An electron in a hard sphere with an electric field and a magnetic field

In atomic units and without spin, H = ½(p + A)² + 10z, with A = 5(−y, x, 0), in the continuum ball r < 1, with ψ = 0 at its wall. Enclose E, the lowest level with L_z = −1. Levels are counted within that sector.

Bounds are rounded outwards (lower ones and floors down, upper ones up). Gaps come from the printed numbers.

Split off U = 10z + 12.5(x² + y²), which is at least −10 in the ball. The rest, including 5L_z, separates, and local energies bound its first levels:
level | orbital | at least | with U = −10
1 | 2p | 5.09 | −4.91
2 | 3d | 11.60 | 1.60
3 | 4f | 19.41 | 9.41
4 | 3p | 24.83 | 14.83
5 | 5g | 28.47 | 18.47

Try f = r(1 − r)Y(1, −1), where Y(ℓ, m) are normalized spherical harmonics with Condon–Shortley signs.
  zY(1, −1) = r[(√5/5)Y(2, −1)], and ⟨r⟩ = 5/8.
  (x² + y²)Y(1, −1) = r²[(4/5)Y(1, −1) − (2√14/35)Y(3, −1)], and ⟨r²⟩ = 5/12.
With ⟨½p²⟩ = 21/2, E ≤ 10.5 − 5 + 25/6 ≤ 9.67, and the variance is 55.95. Temple's bound E ≥ ⟨H⟩ − variance/(ρ − ⟨H⟩) needs a floor ρ under level 2 but above ⟨H⟩, and 1.60 is too low.

To raise it, replace U by sU − 10(1 − s), so that every level rises with s. A floor ρ for one level then stays valid at larger s. There, each negative root of (H − ρ)v = μ(H − ρ)²v in a basis gives a floor ρ + 1/μ for one of the levels below (Lehmann). With 105 polynomials, and each s chosen beforehand from their Ritz values:
s | floor used | new floors, from level 1 | seconds, given the matrices
0.25 | 18.47 for level 5 | −1.56, 4.86, 12.71, 18.18 | 0.006
0.65 | 18.18 for level 4 | 3.40, 10.00, 17.93 | 0.005
1 | 17.93 for level 3 | 7.33, 14.42 | 0.005
With ρ = 14.42 as the floor for level 2, the single function f gives E ≥ 9.667 − 55.95/4.753 ≥ −3. Two orthogonal functions, each normalized, do better:
function | row of H | row of H² | coefficient
r(1 − r)Y(1, −1) | 9.667, 4.648 | 149.39, 308.08 | 5
r(1 − r)(r − 5/8)Y(1, −1) | 4.648, 31.655 | 308.08, 1608.59 | −1
That mixture has ⟨H⟩ ≈ 226.85/26 ≈ 8.725, ⟨H²⟩ ≈ 2262.54/26 ≈ 87.02 and variance 10.9, so 6.8 ≤ E ≤ 8.8.

Lehmann's lower bound is Temple's for the best mixture. Here it and Ritz's upper bound use polynomials in r, x, y and z that vanish at the wall, and Δ ≈ 7.09 is the distance to level 2.
degree | functions | Lehmann from 14.42 | Ritz | gap/Δ | seconds, given the matrices
2 | 1 | −3 | 10 | 1.8 | 0.004
3 | 3 | 6.8 | 8.0 | 0.17 | 0.004
4 | 6 | 7.00 | 7.48 | 0.068 | 0.004
5 | 10 | 7.330 | 7.357 | 0.0038 | 0.003
6 | 15 | 7.3341 | 7.3403 | 8.7e-4 | 0.003
8 | 28 | 7.33816 | 7.33835 | 2.7e-5 | 0.005
10 | 45 | 7.3383360 | 7.3383372 | 1.7e-7 | 0.005
The first floor, 1.60, is below E itself.

The best function has ⟨z⟩ ≈ −0.237 (f has 0) and ⟨x² + y²⟩ ≈ 0.249 (f has 0.333), and its largest weights are 0.8131 on Y(1, −1), 0.1604 on Y(2, −1), 0.0242 on Y(3, −1), 0.0021 on Y(4, −1) and 1.4e-4 on Y(5, −1) (uncertified).

Scaling the applied fields:
factor | steps in s | level 2's floor before | after | lower | upper
0.1 | 1 | 15.10 | 16.13 | 9.6213 | 9.6214
0.3 | 1 | 12.10 | 15.36 | 8.8261 | 8.8262
0.7 | 2 | 6.10 | 14.51 | 7.7782 | 7.7783
1 | 3 | 1.60 | 14.42 | 7.3383 | 7.3384
1.3 | 4 | −2.90 | 14.73 | 7.0552 | 7.0553